Which of these steps are valid? Checking proposed lower bounds for the ³P° energy of Cr¹⁸⁺

In Cr¹⁸⁺, N = 6 electrons move around a fixed nucleus of charge Z = 24. In atomic units their nonrelativistic Hamiltonian is H = Σ h_i + Σ 1/r_ij, with h = −½∇² − Z/r and the second sum over the 15 pairs. We bound E, the lowest energy with total spin S = 1, orbital angular momentum L = 1 and odd parity, in the continuum and not just in a basis set. H conserves those and the z components of S and L, so we fix them all. States and levels of H always mean those of this sector. Working is shown rounded, but the final bounds have been verified in interval arithmetic from the exact integrals. Bounds on E are rounded outwards, and other bounds may be too. Some working uses unrounded values, so its last digits may not match, and a number printed as zero may only be small.

Shells and pairs
The levels of h are −Z²/2n², which is −288 for the K shell (1s) and −72 for the L shell (2s and 2p). Call everything orthogonal to them external, or X. There h ≥ −Z²/18 = −32.0. The lowest occupation of the shells is K²L⁴, with a one-electron energy of −(3/2)Z² = −864. Its only ³P° term comes from the configuration 1s² 2s 2p³. Call it Φ. Here are the hydrogenic pair states, with the mean number of pairs that Φ has in each.
pair | number | ⟨r₁₂⟩ | ⟨1/r₁₂⟩
1s² ¹S | 1 | 0.09115 | 15.00
1s2s ¹S | 1/2 | 0.2571 | 5.564
1s2s ³S | 3/2 | 0.2609 | 4.510
1s2p ¹P° | 3/2 | 0.2128 | 6.237
1s2p ³P° | 9/2 | 0.2242 | 5.417
2s² ¹S | 0 | 0.3527 | 3.609
2s2p ¹P° | 1/2 | 0.2803 | 4.594
2s2p ³P° | 5/2 | 0.3711 | 3.188
2p² ¹S | 2/3 | 0.2847 | 5.203
2p² ³P | 3/2 | 0.3008 | 3.938
2p² ¹D | 5/6 | 0.2943 | 4.444
The pairs 2s² ¹S and 2p² ¹S have the same symmetry. The element between them is 0.07865 for r₁₂.

The upper bound
Summed over the pairs, the repulsion is 15.00 + (1/2)·5.564 + (3/2)·4.510 + (3/2)·6.237 + (9/2)·5.417 + (1/2)·4.594 + (5/2)·3.188 + (2/3)·5.203 + (3/2)·3.938 + (5/6)·4.444 = 81.6, so the hydrogenic state has the energy −782.4. With Z − q in place of Z in its orbitals, it has −(3/2)(Z² − q²) + 3.401(Z − q). That is least at q = 1.13, and gives E ≤ −784.3. Hydrogenic orbitals with the separate charges 23.6 for 1s, 22.5 for 2s and 21.3 for 2p, made orthogonal in order of n, give E ≤ −785.7.

A valid lower bound to start from
Bazley's inequality says that 1/r₁₂ ≥ Π(Π r₁₂ Π)⁻¹Π for any projector Π on pair states. For each pair we may choose Π according to where the other electrons are, since that commutes with everything that acts on the pair. Take Π to project on the KK, KL or LL pair states, whichever makes the number of K electrons 2. The resulting Hamiltonian conserves the occupation of the shells. With two K electrons, each pair within the K and L shells keeps a repulsion of 1/⟨r₁₂⟩. The exception is 2s² ¹S with 2p² ¹S, whose 2 × 2 matrix has to be inverted. That gives them 3.021 and 3.744, with −0.8348 between them. All other pairs keep nothing.

Φ keeps a repulsion of 10.97 + (1/2)·3.889 + (3/2)·3.833 + (3/2)·4.698 + (9/2)·4.460 + (1/2)·3.568 + (5/2)·2.695 + (2/3)·3.744 + (3/2)·3.325 + (5/6)·3.397 = 64.6, which gives an energy of −799.4. Each other occupation that occurs in the sector has a floor under its energy.
occupation | one-electron energy ≥ | lowest term | repulsion kept | floor
K²L³X | −824.0 | 1s² 2s² 2p with 1s² 2p³ ²P° | 44.1 | −779.9
K²L²X² | −784.0 | 1s² 2s² with 1s² 2p² ¹S | 29.2 | −754.8
Of the remaining occupations that symmetry doesn't rule out, K²LX³ has the lowest floor, −725.3.
So −799.4 ≤ E ≤ −785.7. Here, as exercises, are some proposals for other steps that a proof might take. We set them knowing the answers, and any of them may be wrong on purpose. An operator inequality has to hold in every state, so one test function can refute it, but only an argument can confirm it.

Proposal 1
Bound the repulsion from above by the kinetic energy, so as to control a term of the wrong sign. For triplet pairs such as 2s2p ³P°, use 1/r₁₂ ≤ 0.012(−½∇₁² − ½∇₂²) + 7.8.
Check: In that state the two sides are 3.19 and 9.53. The pair's kinetic energy is that of its centre of mass, which can be as small as we like, plus −∇² in the relative position. A triplet's relative motion has odd angular momentum, at least l = 1. So we need the lowest such level of the hydrogenic operator −0.012∇² − 1/r, which is −1/(16·0.012) = −5.21, to be at least −7.8. The step is valid.

Proposal 2
Raise the floor under external p electrons. Count the p orbitals χ with radial part r² exp(−5.6r) along with the K and L shells. Then every p orbital orthogonal to all of these has ⟨h⟩ ≥ −20.9.
Check: Made orthogonal to 2p, χ has the weight 0.902 in 3p, at −32.0, and 0.096 in 4p, at −18.0. The combination of those two that is orthogonal to χ has ⟨h⟩ = −(0.096·32.0 + 0.902·18.0)/0.998 = −19.3. In the other direction, an orbital orthogonal to χ has a weight of at most 1 − 0.902 in 3p, and the rest is at −18.0 or above. So ⟨h⟩ ≥ −19.4 is valid, and so is the step.

Proposal 3
Let the pair state ψ = 1s2p ³P° keep more, at the price of an attraction in every other pair state: 1/r₁₂ ≥ 4.61|ψ⟩⟨ψ| − κ(1 − |ψ⟩⟨ψ|), with κ = 3.
Check: This gives up 5.417 − 4.61 = 0.807 in ψ. Test it on f = [1 + c(r₁₂ − ⟨r₁₂⟩)]ψ, which keeps the electrons further apart and has ⟨ψ|f⟩ = 1. With u = ⟨r₁₂⟩⟨1/r₁₂⟩ − 1 = 0.215, its repulsion is ⟨1/r₁₂⟩ − 2cu + c²u⟨r₁₂⟩, and its weight outside ψ is c² times the variance of r₁₂, which is 0.00894. At the worst c, 2.86, we find that ψ must give up at least 0.215²/(0.215·0.224 + 3·0.00894) = 0.615. The step passes that test, but a test is no proof. For a sufficient condition, the Schur complement shows that it is enough to give up 1/(1/Δ + κ/σ²), where Δ = ⟨1/r₁₂⟩ − 1/⟨r₁₂⟩ = 0.958 and σ² = 8.04 is the variance of 1/r₁₂. That comes to 0.706, so the step is valid.

Proposal 4
Turn a pair term into a one-electron term. If there are n L electrons, the number of pairs among them is at least 2.5n − 3.5.
Check: There are n(n − 1)/2 pairs. In Φ that is 6, against 6.5. Completing the square for any real n would need the constant 3²/2 = 4.5. But n is a whole number, and 2.5n − n(n − 1)/2 is then at most 4.5, which it reaches at n = 3. So the step is false.

Proposal 5
Let each K electron screen the others like a point charge of 1. That is, for a pair with exactly one electron in the 1s orbital, take the mean of 1/r₁₂ to be at least the other electron's mean of 1/r.
Check: An L electron has ⟨1/r⟩ = Z/4. So the KL pairs of Φ would need a repulsion of at least 48.0, and have (1/2)·5.564 + (3/2)·4.510 + (3/2)·6.237 + (9/2)·5.417 = 43.3. So the step is false, even in Φ. No positive charge would do, since an electron close to the nucleus has any large 1/r, while the potential of the 1s cloud never exceeds 24.

Proposal 6
Sharpen Bazley's inequality for the KL and LL pairs of Φ, by letting a pair that leaves its shells attract with strength κ = 2. Those pairs now lose Δ = 13.0 of their repulsion, and the parts of ψ/r₁₂ that leave their shells have a total squared norm of σ² = 150. The Schur complement cuts the loss to 1/(1/Δ + κ/σ²) = 11.1. Since −779.9 − κ is still high enough, E ≥ −797.5.
Check: The inequality for each pair is right. But a state pays κ once for every pair whose removal leaves the same shells as removing one of those pairs from K²L⁴. The lowest floor after paying is that of K²L³X, which has five such pairs, and falls to −779.9 − 5·2 = −789.9. That is still above the claim, so the result is valid, though its reason was incomplete.

Proposal 7
Give both ψ = 1s2s ³S and the excited pair ψ′ = 1s3s ³S some repulsion, with 1/r₁₂ ≥ 3.63|ψ⟩⟨ψ| + 0.81|ψ′⟩⟨ψ′|.
Check: The mean distances are 0.2609 and 0.5671, whose inverses are 3.83 and 1.76, so each term would be valid alone. But the two states have the same symmetry, and r₁₂ has an element of size 0.0740 between them. The sum is valid exactly if the 2 × 2 matrix of r₁₂ is at most diag(1/3.63, 1/0.81). The diagonal margins are 0.0146 and 0.667, and their geometric mean, 0.0987, has to be at least that element. So the step is valid. The second coefficient could go up to 1.06.